A quantum Hall bilayer at total filling 1/2 of the n = 2 Landau level, with bare Coulomb repulsion

Spin-polarized electrons, half in each of two infinite planes, are confined to the n = 2 Landau level, at total filling ν = 1/2, with no tunnelling. Lengths are in magnetic lengths ℓ, and energies in e²/ℓ. The pair potential is v(r) = 1/r, with transform v̂(k) = 2π/k. The level's form factor is F = 1 − x + (1/8)x², with x = k². Between the layers it is v_o = v(√(r² + d²)), for separations d = 0.2, 0.6 and 2. We bound ε, the least interaction energy per particle less the uniform mean field, in this projected model.

Bounds are rounded outwards: lower ones and their terms down, and upper ones (the trial states' energies) up. Gaps and percentages come from the printed numbers.

A particle has on average aₘ ≥ 0 partners of relative angular momentum m in its own layer, and bₘ ≥ 0 in the other. The guiding centres Rⱼ have three nonnegative structure factors s = ⟨|Σⱼσⱼ exp(ik·Rⱼ)|²⟩/N, averaged over angles. In s₊, σ = 1 and the mean density's peak is removed; in s₋, σ = ±1 by layer; and in sₓ, σ flips the layer. With [f] = ∫s f exp(−x/2) dx, x = k² and Laguerre's Lₘ(x),

aₘ = 1/2 − 2(−1)ᵐ + ([Lₘ]₊ + [Lₘ]₋)/2, bₘ = 1/2 + ([Lₘ]₊ − [Lₘ]₋)/2, [Lₘ]ₓ = (−1)ᵐ(2 − bₘ).

The last relation holds because swapping a pair's labels is, by the statistics, swapping its positions. Likewise aₘ = 0 for even m. With U_± = F²(v̂ ± v̂_o)/(8π), ε = ε₀ + ([U₊]₊ + [U₋]₋)/2, where ε₀ = −½∫(U₊ + U₋) exp(−x/2) dx = −0.40146, rounded down. Since s ≥ 0, any W ≤ U has [W] ≤ [U], and any Y ≥ 0 has [Y] ≥ 0. A certificate is a W whose moment the constraints bound from below. Interval arithmetic proves each inequality for all x > 0.

d = 0.2.
W₊ = 0.04155L₀ + 0.0262L₂ + 0.00115L₃ + 0.03915L₄ + 0.0052L₅ = 0.11325 − 0.23845x + 0.31655x²/2 − 0.20975x³/6 + 0.06515x⁴/24 − 0.0052x⁵/120 ≤ U₊
W₋ = 0.01525L₀ + 0.0096L₂ + 0.00115L₃ + 0.01415L₄ + 0.0009L₅ = 0.04105 − 0.08375x + 0.10695x²/2 − 0.06675x³/6 + 0.01865x⁴/24 − 0.0009x⁵/120 ≤ U₋

x | 0.5 | 1.2 | 1.4 | 2.2 | 5.1 | 7.5 | 9.8 | 12.8
U₊ | 0.1864 | 0.0002 | 0.0091 | 0.1040 | 0.1305 | 0.0407 | 1.259 | 7.839
W₊ | 0.0294 | 0.0001 | 0.0039 | 0.0438 | 0.0636 | 0.0406 | 1.196 | 7.660
U₋ | 0.0132 | 0.00002 | 0.0011 | 0.0153 | 0.0290 | 0.0109 | 0.3817 | 2.691
W₋ | 0.0112 | −0.0001 | 0.0010 | 0.0150 | 0.0289 | 0.0083 | 0.3749 | 2.682

So [W₊]₊ + [W₋]₋ = 0.275 − 0.2265ν + 0.0263b₀ + 0.0166b₂ + 0.0023a₃ + 0.025b₄ + 0.0061a₅ + 0.0043b₅, and ε ≥ −0.40146 + 0.08087 = −0.32059.

d = 0.6.
W₊ = 0.037L₀ + 0.022L₂ + 0.005L₃ + 0.0315L₄ + 0.005L₅ = 0.1005 − 0.21x + 0.276x²/2 − 0.181x³/6 + 0.0565x⁴/24 − 0.005x⁵/120 ≤ U₊
W₋ = 0.031L₀ + 0.018L₂ + 0.005L₃ + 0.0265L₄ + 0.004L₅ = 0.0845 − 0.177x + 0.232x²/2 − 0.151x³/6 + 0.0465x⁴/24 − 0.004x⁵/120 ≤ U₋
Y = 0.001L₀ ≥ 0

x | 0.5 | 1.2 | 1.3 | 2.3 | 5.1 | 6.9 | 9.7 | 12.8
U₊ | 0.1651 | 0.0001 | 0.0026 | 0.0943 | 0.1003 | 0.0003 | 0.8683 | 5.880
W₊ | 0.0264 | −0.0001 | 0.0010 | 0.0437 | 0.0661 | −0.0038 | 0.7788 | 5.636
U₋ | 0.0345 | 0.00004 | 0.0009 | 0.0402 | 0.0592 | 0.0002 | 0.6361 | 4.649
W₋ | 0.0220 | −0.0004 | 0.0006 | 0.0369 | 0.0563 | −0.0111 | 0.6032 | 4.602
Y | 0.0010 | 0.0010 | 0.0010 | 0.0010 | 0.0010 | 0.0010 | 0.0010 | 0.0010

So [W₊]₊ + [W₋]₋ − [Y]ₓ = 0.292 − 0.201ν + 0.007b₀ + 0.004b₂ + 0.01a₃ + 0.005b₄ + 0.009a₅ + 0.001b₅, and ε ≥ −0.40146 + 0.09575 = −0.30571.

d = 2.
W₊ = 0.04085L₀ − 0.00005L₁ + 0.02255L₂ + 0.0088L₃ + 0.03215L₄ + 0.0059L₅ = 0.1102 − 0.22955x + 0.30085x²/2 − 0.1964x³/6 + 0.06165x⁴/24 − 0.0059x⁵/120 ≤ U₊
W₋ = 0.04085L₀ + 0.00005L₁ + 0.02245L₂ + 0.0089L₃ + 0.03225L₄ + 0.006L₅ = 0.1105 − 0.23065x + 0.30265x²/2 − 0.1979x³/6 + 0.06225x⁴/24 − 0.006x⁵/120 ≤ U₋
Y = 0.0002L₀ − 0.0001L₁ + 0.0001L₂ − 0.0001L₃ + 0.0001L₄ − 0.0001L₅ = 0.0001 + 0.0003x − 0.0006x²/2 + 0.0007x³/6 − 0.0004x⁴/24 + 0.0001x⁵/120 ≥ 0

x | 0.5 | 1.2 | 2.5 | 4 | 5.5 | 5.7 | 9.4 | 13.6
U₊ | 0.1240 | 0.0001 | 0.0851 | 0.1273 | 0.0556 | 0.0431 | 0.5717 | 7.507
W₊ | 0.0291 | −7×10⁻⁶ | 0.0606 | 0.1111 | 0.0551 | 0.0428 | 0.5033 | 7.474
U₋ | 0.0755 | 0.0001 | 0.0782 | 0.1227 | 0.0546 | 0.0424 | 0.5692 | 7.498
W₋ | 0.0290 | −0.0001 | 0.0607 | 0.1110 | 0.0537 | 0.0412 | 0.4992 | 7.464
Y | 0.0002 | 0.0002 | 0.0002 | 0.0006 | 0.0010 | 0.0011 | 0.0043 | 0.0597

So [W₊]₊ + [W₋]₋ − [Y]ₓ = 0.3216 − 0.2204ν + 0.0002b₀ + 0.0002b₂ + 0.0177a₃ + 0.0119a₅, and ε ≥ −0.40146 + 0.10570 = −0.29576.

Upper bounds come from Hartree–Fock states. In a coherent one every electron is in the layers' even superposition, and in a staggered one each layer has its own shifted copy of the pattern.

State | d = 0.2 | d = 0.6 | d = 2
coherent uniform occupation | −0.1814 | −0.1617 | −0.1384
coherent stripes | −0.2871 (period 6.2) | −0.2629 (period 6.2) | −0.2258 (period 6.2)
coherent triangular Wigner crystal | −0.2702 | −0.2494 | −0.2171
coherent triangular crystal of 2-particle bubbles | −0.2786 | −0.2561 | −0.2217
coherent triangular crystal of 3-particle bubbles | −0.2867 | −0.2630 | −0.2264
coherent triangular crystal of 4-particle bubbles | −0.2850 | −0.2615 | −0.2254
staggered stripes | −0.2826 (period 12.5) | −0.2517 (period 11) | −0.2465 (period 6.2)
staggered triangular Wigner crystal | −0.2557 | −0.2536 | −0.2510
staggered square Wigner crystal | −0.2510 | −0.2517 | −0.2520
staggered square crystal of 2-particle bubbles | −0.2679 | −0.2651 | −0.2602

Optimized lower bounds follow, first from the pair constraints up to a given m, and last with one group of them left out.

Constraints | d = 0.2 | d = 0.6 | d = 2 | Time
s ≥ 0 alone | −0.4015 | −0.4015 | −0.4015 | –
m ≤ 1 | −0.4015 | −0.4015 | −0.4015 | 0.2 s
m ≤ 3 | −0.4015 | −0.4015 | −0.4015 | 0.3 s
m ≤ 5 | −0.3204 | −0.3019 | −0.2945 | 0.2 s
m ≤ 7 | −0.3202 | −0.3003 | −0.2886 | 0.2 s
m ≤ 11 | −0.3199 | −0.2996 | −0.2886 | 0.3 s
m ≤ 15 | −0.3199 | −0.2995 | −0.2885 | 0.6 s
m ≤ 19 | −0.3199 | −0.2995 | −0.2884 | 0.7 s
m ≤ 19 without the statistics' zeros | −0.3199 | −0.2996 | −0.2885 | –
m ≤ 18 without aₘ ≥ 0 | −0.3244 | −0.3109 | −0.3085 | –
m ≤ 19 without bₘ ≥ 0 | −0.3475 | −0.3058 | −0.2886 | –
m ≤ 19 without sₓ ≥ 0 | −0.3199 | −0.2995 | −0.2884 | –

With gaps relative to the best trial energy:
At d = 0.2, −0.3199 ≤ ε ≤ −0.2871 (11%).
At d = 0.6, −0.2995 ≤ ε ≤ −0.2651 (13%).
At d = 2, −0.2884 ≤ ε ≤ −0.2602 (11%).

The first amplitudes at the relaxations' optima are uncertified, and 0 means under 0.0005.

m | 0 | 1 | 2 | 3 | 4 | 5 | 6 | 7
pseudopotential Vₘ in a layer | 0.506 | 0.360 | 0.373 | 0.315 | 0.337 | 0.259 | 0.226 | 0.205
d = 0.2, Vₘ across | 0.471 | 0.358 | 0.352 | 0.311 | 0.308 | 0.257 | 0.226 | 0.204
d = 0.2, aₘ | 0 | 0.38 | 0 | 0 | 0 | 0 | 0 | 3.60
d = 0.2, bₘ | 0 | 1.79 | 0 | 0.58 | 0 | 0 | 1.51 | 0.26
d = 0.6, Vₘ across | 0.415 | 0.341 | 0.320 | 0.293 | 0.273 | 0.244 | 0.220 | 0.201
d = 0.6, aₘ | 0 | 0.40 | 0 | 0 | 0 | 0 | 0 | 3.25
d = 0.6, bₘ | 0 | 1.74 | 0 | 0.65 | 0 | 0 | 1.21 | 0.91
d = 2, Vₘ across | 0.289 | 0.264 | 0.245 | 0.229 | 0.214 | 0.201 | 0.189 | 0.178
d = 2, aₘ | 0 | 0.57 | 0 | 0 | 0 | 0 | 0 | 0
d = 2, bₘ | 0 | 1.60 | 0 | 0 | 0.07 | 2.47 | 0.48 | 0